A particle in a floor plan of twelve rectangles

· A · · ·
B C · · ·
D E F G H
I J K L ·

The columns are 1, 1, 3, 4 and 1 wide, and the rows, from the top, 4, 4, 4 and 1 high. Bound the lowest eigenvalue λ of the continuum −∇² in the lettered region, with ψ = 0 on its walls. Is the five-point finite-difference eigenvalue a bound here?

Bounds are rounded outwards (lower ones down, upper ones up). Gaps and percentages come from the printed bounds.

Enlarging the region lowers λ, so the enclosing 10×13 box gives λ ≥ π²(1/100 + 1/169) ≥ 0.1570. Rounding it into a disc of the same area 61 also lowers it (Faber–Krahn), so λ ≥ 2.4048²π/61 ≥ 0.2978. Along a wall-to-wall chord of length ℓ, the kinetic energy is at least π²/ℓ² per unit probability. Summed over the axis-parallel chords through a point, 1/ℓ² is 1/169 + 1/100 = 269/16900 in E; 1/169 + 1/81 = 250/13689 in J; 1/100 + 1/81 = 181/8100 in D; 1/81 + 1/81 = 2/81 in I; 1/100 + 1/25 = 1/20 in F and G; 1/81 + 1/25 = 106/2025 in K and L; and no less in A, B, C and H. So λ ≥ 269π²/16900 ≥ 0.1570.

The inscribed 9×5 rectangle DEFGIJKL gives λ ≤ 106π²/2025 ≤ 0.5167. A better trial state mixes the normalized ground states of two rectangles, each extended by zero: u₁ on DEFGIJKL (9×5, level 0.5167) and u₂ on DEFGH (10×4, level 0.7156). Where they overlap, (∫uᵢuⱼ, ∫∇uᵢ·∇uⱼ) is (0.913, 0.451) for u₁u₂. These are rounded to the safe side, and ψ = 10u₁ + u₂ has ∫ψ² ≥ 119.26 and ∫|∇ψ|² ≤ 61.4056, so λ ≤ 0.5149.

Hersch's method gives each shared edge its own number p, and adds p∫ψ² over that edge to the energy on one side and −p∫ψ² on the other, which changes nothing in total. Each rectangle then separates into intervals with these Robin coefficients at their ends (∞ at walls), and λ is at least the lowest rectangle's level. The table gives each interval's two coefficients and its ground state, with rounded constants and coordinates measured within the rectangle, and adds up the exact levels, each rounded down.

rectangle | x ends: ground state | y ends: ground state | level ≥
A | (∞, ∞): sin(πx) | (−3.062, ∞): sinh(3.06(4−y)) | 9.8696 − 9.3759 = 0.4937
B | (∞, −0.498): sin(1.17x) | (−0.934, ∞): sinh(0.933(4−y)) | 1.3634 − 0.8704 = 0.4930
C | (0.498, ∞): sin(1.84(1−x)) | (−1.696, 3.062): sinh(1.70(4−y) + 0.62) | 3.3698 − 2.8765 = 0.4933
D | (∞, −0.924): sin(0.474x) | (0.83, 0.934): sin(0.519(4−y) + 0.51) | 0.2245 + 0.2692 = 0.4937
E | (0.924, −0.371): sin(0.421x + 0.43) | (0.854, 1.696): sin(0.560(4−y) + 0.32) | 0.1771 + 0.3140 = 0.4911
F | (0.371, 0.019): cos(0.311x − 0.87) | (0.864, ∞): sin(0.628(4−y)) | 0.0968 + 0.3946 = 0.4914
G | (−0.019, 1.041): sin(0.306(4−x) + 0.29) | (0.887, ∞): sin(0.631(4−y)) | 0.0934 + 0.3979 = 0.4913
H | (−1.041, ∞): sinh(0.352(1−x)) | (∞, ∞): sin(πy/4) | −0.1241 + 0.6168 = 0.4927
I | (∞, −1): x | (∞, −0.83): sin(0.702y) | 0.4929
J | (1, −0.461): sin(0.257x + 0.25) | (∞, −0.854): sin(0.652y) | 0.0660 + 0.4254 = 0.4914
K | (0.461, −0.016): cos(0.309x − 0.98) | (∞, −0.864): sin(0.630y) | 0.0957 + 0.3970 = 0.4927
L | (0.016, ∞): sin(0.403(4−x)) | (∞, −0.887): sin(0.576y) | 0.1621 + 0.3314 = 0.4935

Hence λ ≥ 0.4911, set by E. Subdividing tightens this. Each row below uses the optimal p on its grid for the lower bound, and Rayleigh–Ritz with piecewise biquadratic functions for the upper one. Graded parts grow as 1:3:5:… from both ends.

parts per side | numbers p | functions | lower | upper | gap/upper | time
1 | 15 | 31 | 0.4915 | 0.5012 | 1.9% | 9 ms
2 equal | 78 | 157 | 0.4930 | 0.4974 | 0.88% | 30 ms
4 equal | 348 | 697 | 0.4942 | 0.4962 | 0.40% | 60 ms
8 equal | 1464 | 2929 | 0.49501 | 0.49596 | 0.19% | 0.2 s
8 graded | 1464 | 2929 | 0.49545 | 0.49586 | 0.083% | 0.3 s
16 graded | 6000 | 12001 | 0.49571 | 0.49584 | 0.026% | 0.9 s

The certificate's 0.4911 closes 98% of the gap between Faber–Krahn's 0.2978 and the upper bound 0.49584.

On a box, the five-point Laplacian always underestimates λ. On this region it gives, in floating point:

spacing | inner points | eigenvalue | verdict
1/2 | 199 | 0.49394 | too low
1/3 | 481 | 0.49522 | too low
1/4 | 885 | 0.49560 | too low
1/6 | 2059 | 0.49582 | inside the enclosure
1/8 | 3721 | 0.49587 | too high
1/12 | 8509 | 0.49588 | too high

It errs on both sides, so it is no bound of either kind.